Lowest level of a decomino with hard, attractive and free walls

· A B C D ·
E F G H I J

In the union of these 10 unit squares, a particle has the energy ∫|∇ψ|² + ∮αψ², so that ∂ψ/∂n + αψ = 0 on the boundary. Here α = 0 (free, or Neumann) along the left of A and the top of J; α = −2 along the top of ABCD and the right of J; and α = ∞ (hard, ψ = 0) on every other wall. Bound the lowest eigenvalue λ, in the continuum, and decide its sign. How does λ respond to a change of one wall?

Bounds are rounded outwards (lower ones down, upper ones up). Gaps come from the printed numbers.

Along a straight run of squares, the energy per unit probability is at least the lowest level of an interval with the same length and end coefficients.

direction | runs | length | α at the ends | level ≥
along x | ABCD | 4 | 0, ∞ | 0.154
along x | EFGHIJ | 6 | −2, ∞ | −4.000
along y | AF, BG, CH, DI | 2 | −2, ∞ | −3.995
along y | E | 1 | ∞, ∞ | 9.869
along y | J | 1 | 0, ∞ | 2.467

No square's two runs are cheaper than F's, so slicing gives λ ≥ −7.995.

From above, try a piecewise bilinear ψ with these corner values:

 · 20 18 14  8  0  ·
 0  0  2  2  1  0  0
 0  0  0  0  0  0  0

Summed over A to J, ∫|∇ψ|² = (1960 + 1216 + 640 + 244 + 0 + 16 + 24 + 16 + 4 + 0)/6 = 2060/3 and ∫ψ² = (4576 + 3520 + 1720 + 292 + 0 + 16 + 48 + 28 + 4 + 0)/36 = 2551/9. The integral of ψ² is 764 where α = −2. So λ ≤ −7572/2551 ≤ −2.968.

Hersch's method gives each shared edge its own number p, and adds p∫ψ² over that edge to the energy on one side and −p∫ψ² on the other, which changes nothing in total. Each square then separates into intervals with these Robin coefficients at their ends (α at walls), and λ is at least the lowest square's level. The table gives each interval's two coefficients and its ground state, with rounded constants and coordinates measured within the square, and adds up the exact levels, each rounded down.

square | x ends: ground state | y ends: ground state | level ≥
A | (0, 0.146): cos(0.373x) | (2.454, −2): sinh(1.99y + 1.1) | 0.139 − 3.970 = −3.831
B | (−0.146, 0.384): cos(0.410x + 0.34) | (2.026, −2): sinh(2.00y + 2.5) | 0.168 − 3.999 = −3.831
C | (−0.384, 0.939): sin(0.405(1−x) + 0.41) | (2.083, −2): sinh(2.00y + 1.9) | 0.163 − 3.994 = −3.831
D | (−0.939, ∞): sin(0.425(1−x)) | (1.887, −2): cosh(2.00y + 1.8) | 0.180 − 4.009 = −3.829
E | (∞, −3.705): sinh(3.70x) | (∞, ∞): sin(πy) | −13.694 + 9.869 = −3.825
F | (3.705, 0.301): sin(1.42x + 0.36) | (∞, −2.454): sinh(2.42y) | 2.003 − 5.833 = −3.830
G | (−0.301, 0.364): sinh(0.214(1−x) + 0.67) | (∞, −2.026): sinh(1.94y) | −0.046 − 3.783 = −3.829
H | (−0.364, 0.972): sin(0.459(1−x) + 0.44) | (∞, −2.083): sinh(2.01y) | 0.210 − 4.038 = −3.828
I | (−0.972, 2.232): sinh(0.805(1−x) + 0.38) | (∞, −1.887): sinh(1.78y) | −0.649 − 3.181 = −3.830
J | (−2.232, −2): cosh(2.51(1−x) − 1.1) | (∞, 0): sin(πy/2) | −6.298 + 2.467 = −3.831

Hence λ ≥ −3.831, set by A, B, C and J. Subdividing tightens this. Each row below uses the optimal p on its grid for the lower bound, and Rayleigh–Ritz with piecewise biquadratic functions for the upper one. The best trial state's kinetic energy is 4.30. Graded parts grow as 1:3:5:… from both ends.

parts per side | numbers p | functions | lower | upper | gap/kinetic energy | time
1 | 12 | 37 | −3.830 | −3.733 | 2.3% | 9 ms
2 equal | 64 | 155 | −3.827 | −3.798 | 0.67% | 20 ms
4 graded | 288 | 631 | −3.821 | −3.809 | 0.28% | 40 ms
8 graded | 1216 | 2543 | −3.8174 | −3.8123 | 0.12% | 0.1 s
16 graded | 4992 | 10207 | −3.8155 | −3.8133 | 0.051% | 0.7 s

The attraction pulls λ below zero, which the bilinear trial state is the first to prove.

With a single wall changed, the same two methods give these enclosures of λ, for seven of the eight walls.

wall | α | lower | upper
top of J | 0 → ∞ | −3.817 | −3.813
top of ABCD | −2 → 0 | −1.437 | −1.424
right of J | −2 → 0 | −3.817 | −3.813
left of A | 0 → ∞ | −3.379 | −3.378
top of E | ∞ → 0 | −3.828 | −3.827
right of D | ∞ → 0 | −3.977 | −3.974
left of E | ∞ → 0 | −3.817 | −3.813